Effective mass along ∇z from the ground state's density, in a hexagonal lattice with space group P6₃mc

In the infinite continuum, H = −∇² + (∇²√ρ)/√ρ has ground state √ρ, where

ρ = 1 − 0.1 C₁ − 0.3 C₂
C₁ = [sin x − sin y − sin(x − y)] sin z
C₂ = [cos x + cos y + cos(x − y)] sin 2z

The coordinates are the phases of the reciprocal basis vectors, in which ∇² = ∂x² + ∂x∂y + ∂y² + 0.25∂z². For small k along ∇z the lowest band is φ|k|². Bound φ = m/m*, which is also a mean-field condensate's superfluid fraction at this density.

Bounds are rounded outwards (lower ones down, upper ones up). Percentages come from the printed numbers.

For periodic u, the state √ρ exp(iκ(z + u)) has energy κ²J, where J = ⟨ρ|∇(z + u)|²⟩ is a mean over the cell. The best u is exact to order κ², so φ = min J/0.25. Subdividing the cell proves 0.09 ≤ ρ ≤ 1.91, so φ ≥ 0.09. By Cauchy–Schwarz, any conserved current also gives a lower bound. A uniform one gives φ ≥ 1/⟨1/ρ⟩ ≥ 0.89, and straight streamlines (Leggett) the mean of each line's harmonic mean, φ ≥ 0.91. At fixed z, ρ averages to 1, so no u(z) improves on φ ≤ 1.

Any u has a residual r = ∇·ρ∇(z + u), and correcting it would lower J by exactly ⟨r (−∇·ρ∇)⁻¹ r⟩. Replacing ρ there by its extremes puts the minimum between J − R/0.09 and J − R/1.91, where R = ⟨r (−∇²)⁻¹ r⟩. These 14 waves are needed, with −∇²f = tf:

wave | t | mean square
f₁ = [sin x − sin y − sin(x − y)] cos z | 1.25 | 3/4
f₂ = [cos x + cos y + cos(x − y)] cos 2z | 2 | 3/4
f₃ = sin 2z | 1 | 1/2
f₄ = [sin x − sin y − sin(x − y)] sin z | 1.25 | 3/4
f₅ = [cos x + cos y + cos(x − y)] sin 2z | 2 | 3/4
f₆ = [sin x − sin y − sin(x − y)] sin 3z | 3.25 | 3/4
f₇ = [cos(2x − y) + cos(x − 2y) + cos(x + y)] sin 2z | 4 | 3/4
f₈ = sin 4z | 4 | 1/2
f₉ = [sin 2x − sin 2y − sin(2x − 2y)] sin z | 4.25 | 3/4
f₁₀ = [cos 2x + cos 2y + cos(2x − 2y)] sin 2z | 5 | 3/4
f₁₁ = [cos x + cos y + cos(x − y)] sin 4z | 5 | 3/4
f₁₂ = [sin 2x − sin 2y − sin(2x − 2y)] sin 3z | 6.25 | 3/4
f₁₃ = [cos(2x − y) + cos(x − 2y) + cos(x + y)] sin 4z | 7 | 3/4
f₁₄ = [cos 2x + cos 2y + cos(2x − 2y)] sin 4z | 8 | 3/4

∇z·∇C₁ = 0.25 f₁ and ∇z·∇C₂ = 0.5 f₂. So u = 0 has r = −0.025 f₁ − 0.15 f₂ and R = 0.025²×(3/4)/1.25 + 0.15²×(3/4)/2 ≈ 0.008813, giving 0.608 ≤ φ ≤ 0.982, which gains nothing from below. Next vary u in f₁ and f₂.

−∇·(C₁∇f₁) = (3/8) f₃ − (1/2) f₅ + f₇ − (5/8) f₁₀
−∇·(C₂∇f₁) = −(1/8) f₄ − (5/8) f₆ + (7/16) f₉ + (11/16) f₁₂
−∇·(C₁∇f₂) = (1/2) f₄ − f₆ − (5/8) f₉ + (7/8) f₁₂
−∇·(C₂∇f₂) = (3/2) f₈ + (5/4) f₁₁ + (7/4) f₁₃ + f₁₄

With coefficients c₁ and c₂, J = 0.25 + 0.0375 c₁ + 0.225 c₂ + 0.9375 c₁² + 1.5 c₂². Near its minimum, u = −0.02 f₁ − 0.075 f₂ has J ≈ 0.2412 and
r = −0.00075 f₃ − 0.003 f₄ + 0.001 f₅ + 0.01125 f₆ − 0.002 f₇ − 0.03375 f₈ + 0.0020625 f₉ + 0.00125 f₁₀ − 0.028125 f₁₁ − 0.0106875 f₁₂ − 0.039375 f₁₃ − 0.0225 f₁₄.
Then R ≈ 0.000525 (its largest parts being 32% from f₁₃, 27% from f₈ and 23% from f₁₁), so 0.941 ≤ φ ≤ 0.964. The best u has the symmetry of ∇z·∇ρ, and all such waves up to a cutoff give:

symmetrized waves in u | J/0.25 ≤ | φ ≥ | φ ≤ | width/(1 − φ) | time
7 with t ≤ 2 | 0.965 | 0.941 | 0.964 | 60% | 17 ms
17 with t ≤ 4.25 | 0.965 | 0.947 | 0.964 | 45% | 1 ms
41 with t ≤ 9.25 | 0.9625 | 0.9594 | 0.9623 | 7.6% | 1 ms
92 with t ≤ 18 | 0.96206 | 0.96161 | 0.96204 | 1.1% | 18 ms
206 with t ≤ 32 | 0.961993 | 0.961934 | 0.961991 | 0.15% | 20 ms
455 with t ≤ 58 | 0.9619834 | 0.9619771 | 0.9619831 | 0.016% | 60 ms
715 with t ≤ 80 | 0.9619825 | 0.9619807 | 0.9619824 | 0.0045% | 0.1 s

So 1.0395200 ≤ m*/m ≤ 1.0395219. Second order in ρ − 1 gives 1 − 0.008813/0.25, which is provably too high, by about 7.3% of 1 − φ. Along ∇x, φ lies in [0.9789, 0.9790], so that direction is lighter.

Changing the modulation gives:

ρ | second order | certified φ
1 − 0.05 C₁ − 0.15 C₂ | 0.9912 | [0.9910, 0.9911]
1 − 0.3 C₂ | 0.9663 | [0.9637, 0.9638]
1 − 0.1 C₁ | 0.9985 | [0.9984, 0.9985]